Boundary terms in a cluster bound for the Hubbard model with exchange on the square-hexagon-dodecagon lattice at n = 1

Spin-½ electrons move on an infinite two-dimensional lattice with sites A, B, C, D, E, F, G, L, M, O, Q and R in each cell. Each cell's bonds, with the far end's cell offset in brackets, are of three types:
  α: A–B, C–D, E–F, G–L, M–O, Q–R
  β: A–R, B–C, D–E, F–G, L–M, O–Q
  γ: A–F(1,0), R–G(1,0), B–M(0,1), C–L(0,1), O–E(1,−1), Q–D(1,−1)
Each site has three bonds.

  H = Σ_bonds [−t T_ij + J S_i·S_j] + Σ_sites (U/2) q_i²,

with T_ij = Σ_σ (c†_iσ c_jσ + h.c.), q_i = n_i − 1 and S_i the spin at i. Here t = 1, J = −1 and U = 2. There is n = 1 electron per site, and e is the ground-state energy per site.

Take the cluster A00 B00 C00 L01 M01 O01, with sites numbered 1 to 6 in that order. Sites are named by position, so B10 is site B of cell (1,0). Which equalities between the means of equivalent operators raise its lower bound on e most, starting from equal weights?

Bounds are rounded outwards (lower ones down, upper ones up). Gaps and percentages come from the printed numbers.

Averaging a ground state over the lattice's symmetries keeps its energy and gives equivalent terms equal means. All sites are equivalent. So if a cluster operator h has the same total coefficient, for each type of term, as one cell of H, then 12e = ⟨h⟩, which is at least the lowest level λ of h over all sectors of particle number and Sᶻ. Particle–hole symmetry makes a chemical potential unnecessary. A cluster's means refer to the lowest state of h, or to a mixture if there are several. The cluster has the bonds α 12 56, β 23 45, γ 25 34. Equal weights give
  h = −3(T_12 + T_23 + T_25 + T_34 + T_45 + T_56) + 2(q_1² + q_2² + q_3² + q_4² + q_5² + q_6²) − 3(S_1·S_2 + S_2·S_3 + S_2·S_5 + S_3·S_4 + S_4·S_5 + S_5·S_6),
and e ≥ −1.1015. The largest sector has 400 states. Some of the means that should agree are (uncertified)
  q_1² 0.394, q_2² 0.471, q_3² 0.438;
  T_25 0.714, T_34 1.341;
  S_2·S_5 −0.026, S_3·S_4 −0.176.

Upper bounds come from trial states. Uncorrelated sites, filled at random so as to minimize just the on-site terms, have energy 0. A Hartree–Fock state with no appreciable local spins and about equal densities on all sites gives e ≤ −0.8381. Separate strips holding 17/18 of the bonds, in matrix-product states of bond dimension 50, give e ≤ −0.7529. A gap is the distance from a lower bound to −0.8381, relative to the energy 0.8381 gained over the uncorrelated sites.

If operators O₁ and O₂ are equivalent in the lattice, a multiple of O₁ − O₂ may be added to h, and the best one forces ⟨O₁⟩ = ⟨O₂⟩. Below, operators are averaged over the permutations generated by (1 6)(2 5)(3 4). We write P_ij = c†_i↑ c†_i↓ c_j↓ c_j↑ + h.c., Y_ij = Σ_σ (c†_iσ c_jσ + h.c.)(n_i,−σ − n_j,−σ)² and S_ij = ½ c†_i σ c_j + h.c. (σ being the Pauli matrices). For the five types of operator whose means disagree most, among simple ones on up to three orbitals, imposing just the most violated relation gives
  T_34 − T_25, with mean 0.627: e ≥ −1.0760;
  Y_34 − Y_25, with mean 0.563: e ≥ −1.0819;
  q_2² T_34 − q_3² T_25, with mean 0.322: e ≥ −1.0601;
  S_2·S_5 − S_3·S_4, with mean 0.150: e ≥ −1.0867;
  q_2 T_35 − q_3 T_24, with mean 0.142: e ≥ −1.0898.
Each step below makes such trials and keeps the best, reoptimizing all coefficients. An arrow is a translation, and ~ another symmetry.
step | O₁ | O₂ | their sites | ⟨O₁⟩, ⟨O₂⟩ before | both after | lower bound | its rise as a share of the starting gap
1 | q_2² T_34 | q_3² T_25 | B00 C00 L01 ~ C00 B00 M01 | 0.606, 0.284 | 0.451 | −1.0601 | 16%
2 | q_3² | q_1² | C00 ~ A00 | 0.473, 0.377 | 0.429 | −1.0513 | 3.3%
3 | q_2² T_45 | q_3² T_45 | B00 L01 M01 ~ C00 L01 M01 | 0.444, 0.380 | 0.419 | −1.0487 | 1.0%
4 | T_34 | T_25 | C00 L01 ~ B00 M01 | 1.059, 0.953 | 0.989 | −1.0460 | 1.0%
5 | S_2·S_35 | S_3·S_24 | B00 C00 M01 ~ C00 B00 L01 | −0.203, −0.220 | −0.209 | −1.0453 | 0.3%
6 | Y_25 | Y_34 | B00 M01 ~ C00 L01 | 0.576, 0.559 | 0.573 | −1.0452 | 0.04%
7 | P_25 | P_34 | B00 M01 ~ C00 L01 | 0.106, 0.102 | 0.105 | −1.0452 | 0%

At step 2 the largest mismatch, 0.132 between T_34 and T_25, would have gained 0.0017, against 0.0088 for the one kept. Steps 1, 3, 5, 6 and 7 bring in operators that h did not contain. Rounded to three decimals, the final certificate adds to h
  1.897(q_2² T_34 − q_3² T_25) + 2.635(q_3² − q_1²) + 1.767(q_2² T_45 − q_3² T_45) + 0.665(T_34 − T_25) + 0.686(S_2·S_35 − S_3·S_24) + 0.173(Y_25 − Y_34) + 0.154(P_25 − P_34).
With 0, 1, 2, … electrons the lowest levels are about 12.00, 2.02, −6.18, −9.10, −10.87, −12.15, −12.541, −12.15, −10.87, −9.10, −6.18, 2.02, 12.00. The proved minimum gives e ≥ −12.5413/12 ≥ −1.0452.

Optimizing the weights of H's terms imposes 4 relations and gives −1.0473. Whole families, with X_ij = Σ_σ (c†_iσ c_jσ + h.c.)(n_i,−σ − ½) and R_kij = c†_k↑ c†_k↓ (c_i↓ c_j↑ + c_j↓ c_i↑) + h.c., add to that:
family | more relations | lower bound | share of that gap closed
+ X_ij | 1 | −1.0455 | 0.9%
+ q_k² T_ij | 2 | −1.0455 | 0.9%
+ R_kij | 1 | −1.0457 | 0.8%
+ S_k·S_ij | 1 | −1.0462 | 0.5%
+ q_k² S_i·S_j | 3 | −1.0464 | 0.4%
+ q_k T_ij | 1 | −1.0464 | 0.4%
+ Y_ij | 1 | −1.0471 | 0.1%
+ q_i² q_j² | 1 | −1.0471 | 0.1%
+ the families on up to two orbitals together | 5 | −1.0450 | 1.1%
+ the families on up to three orbitals together | 13 | −1.0449 | 1.1%
The single families' largest mismatches at the optimized weights are X_35 0.052 against X_24 0.014; q_2² T_34 0.428 against q_3² T_25 0.410; R_324 0.261 against R_235 0.228; S_3·S_24 −0.195 against S_2·S_35 −0.214; q_2² S_3·S_5 −0.017 against q_3² S_2·S_4 −0.023; q_2 T_35 −0.228 against q_3 T_24 −0.261; Y_25 0.573 against Y_34 0.556; q_2² q_5² 0.205 against q_3² q_4² 0.198.
The families P_ij and q_i q_j, with two relations in all, gain next to nothing alone and have no row. The last row took 0.4 s from a warm start, and the seven chosen relations reach 99.5% of its gain over their starting point.

The gap 0.2068 of the best bound splits among the terms of H by the difference of their uncertified means:
term | coefficient per site | mean in the bound | in the best trial state | part of the gap
q_i² | 1 | 0.4476 | 0.5000 | 0.0524
T_ij on α bonds | −0.5 | 1.3794 | 1.2517 | 0.0639
S_i·S_j on α bonds | −0.5 | −0.2023 | −0.1469 | −0.0277
T_ij on β bonds | −0.5 | 0.9879 | 0.7781 | 0.1049
S_i·S_j on β bonds | −0.5 | −0.0838 | −0.0568 | −0.0135
T_ij on γ bonds | −0.5 | 0.9874 | 0.9315 | 0.0280
S_i·S_j on γ bonds | −0.5 | −0.0838 | −0.0814 | −0.0012

Result: −1.0449 ≤ e ≤ −0.8381, a gap of 25%. The lower bound comes from adding the families on up to three orbitals together, by a separate certificate that is not shown.